Free energy of the ternary alloy on the triangular lattice

The infinite triangular lattice has a site at each integer (x,y). Bonds join sites that differ by (1,0), (0,1) or (1,−1). Each site holds an atom a, b or c, at equal chemical potentials. aᵢ is 1 if site i holds a, [ab]ᵢⱼ is 1 if the two sites hold one a and one b, both are otherwise 0, and so on. The Boltzmann weight has a factor (2/3)^([ab]ᵢⱼ) · (3/4)^([ac]ᵢⱼ − [bc]ᵢⱼ) for each bond. Z sums these weights on a box of N sites with free boundaries. Bound p = lim (ln Z)/N, which is −βf per site.

Bounds are rounded outwards (lower ones down, upper ones up). Gaps and percentages come from the printed numbers.

Give the states a, b, c independent probabilities (1/33, 16/33, 16/33) on every site. By Gibbs–Bogoliubov, p is at least any state's entropy plus its mean log weight, here 0.8079 + 0.0882 ln(2/3) + 0.0882 ln(3/4) + 1.4105 ln(4/3), so p ≥ 1.1525.

Order the sites by y, then x, and write the weight as a product of one factor W per site, which depends on that site and on a few earlier ones, its shield. Summing over the last site turns its W into a number R(shield), and so on backwards, so each site multiplies Z by between min R and max R. Moving a positive factor from some sites in one W to their translates in another leaves p unchanged, and can make R more even. Site 0 is the origin, and its shield is the first k of 1, 2, … = (−1,0), (1,−1), (0,−1), (2,−1), (3,−1), (−2,0), (4,−1), (−3,0).

With nothing moved, only the sites that interact with site 0 matter.
W = (2/3)^([ab]₀₁ + [ab]₀₂ + [ab]₀₃) · (3/4)^([ac]₀₁ + [ac]₀₂ + [ac]₀₃ − [bc]₀₁ − [bc]₀₂ − [bc]₀₃). The 27 sums run from R(aaa) = 1 + 0.296 + 0.422 = 1.718 to R(ccc) = 0.422 + 2.370 + 1 = 3.792.
Hence, rounding outwards, 1.718 ≤ e^p ≤ 3.793, and 0.541 ≤ p ≤ 1.334.

At k = 3, move factors from 1,3 to 0,2; 2,3 to 0,1; 1 to 0; 2 to 0 and 3 to 0.
W = (2/3)^([ab]₀₁ + [ab]₀₂ + [ab]₀₃) · (3/4)^([ac]₀₁ + [ac]₀₂ + [ac]₀₃ − [bc]₀₁ − [bc]₀₂ − [bc]₀₃) · (26/27)^([ac]₀₁ + [ac]₀₂ − [ac]₁₃ − [ac]₂₃) · (16/25)^(2a₀ − a₁ − a₂) · (19/28)^(a₀ − a₃). The 27 sums run from R(bca) = 0.205 + 1.360 + 1.530 = 3.095 to R(aac) = 0.549 + 1.560 + 1.373 = 3.482.
Hence, rounding outwards, 3.095 ≤ e^p ≤ 3.483, and 1.129 ≤ p ≤ 1.248.

Next, arbitrary moved factors are optimized for each side separately, the lower one by a local search. The upper bound is then the Markov entropy decomposition, which replaces the entropy per site by that of a site given its shield. Gaps are relative to Δ = p − 0.8283, the gain over uniformly random states, which is 0.351 at the midpoint of the best bounds.
k | shield states | p ≥ | p ≤ | gap/Δ | time
3 | 27 | 1.164 | 1.196 | 9.1% | 0.2 s
4 | 81 | 1.1769 | 1.1807 | 1.1% | 0.2 s
5 | 243 | 1.1769 | 1.1804 | 1.0% | 0.4 s
6 | 729 | 1.17861 | 1.17901 | 0.11% | 0.7 s
7 | 2,187 | 1.17862 | 1.17900 | 0.11% | 4 s
8 | 6,561 | 1.178790 | 1.178827 | 0.011% | 43 s

Adding (−3,0) at k = 8 divides the gap by 10, while adding (4,−1) at k = 7 removes 5.0% of it. The Bethe approximation, 1.1832, lies 1.2% of Δ above the best upper bound. At k = 5, the upper bound is 1.334 with nothing moved, 1.2455 with one-site factors, 1.1806 with pairs and 1.1804 with triples, as with all factors.

The local distribution that attains the k = 8 upper bound has, uncertified, ⟨[ab]ᵢⱼ⟩ = 0.027, ⟨[ac]ᵢⱼ⟩ = 0.031 and ⟨[bc]ᵢⱼ⟩ = 0.522, against 0.029, 0.029 and 0.470 in the product state. With the weight (4/3)^([bc]ᵢⱼ) changed to w^([bc]ᵢⱼ), w = 400/303 gives p ≤ 1.163276 and w = 101/75 gives p ≤ 1.194457. As p is convex in ln w, with slope 3⟨[bc]ᵢⱼ⟩, chords to p ≥ 1.178790 prove 0.5197 ≤ ⟨[bc]ᵢⱼ⟩ ≤ 0.5249, averaged over bonds.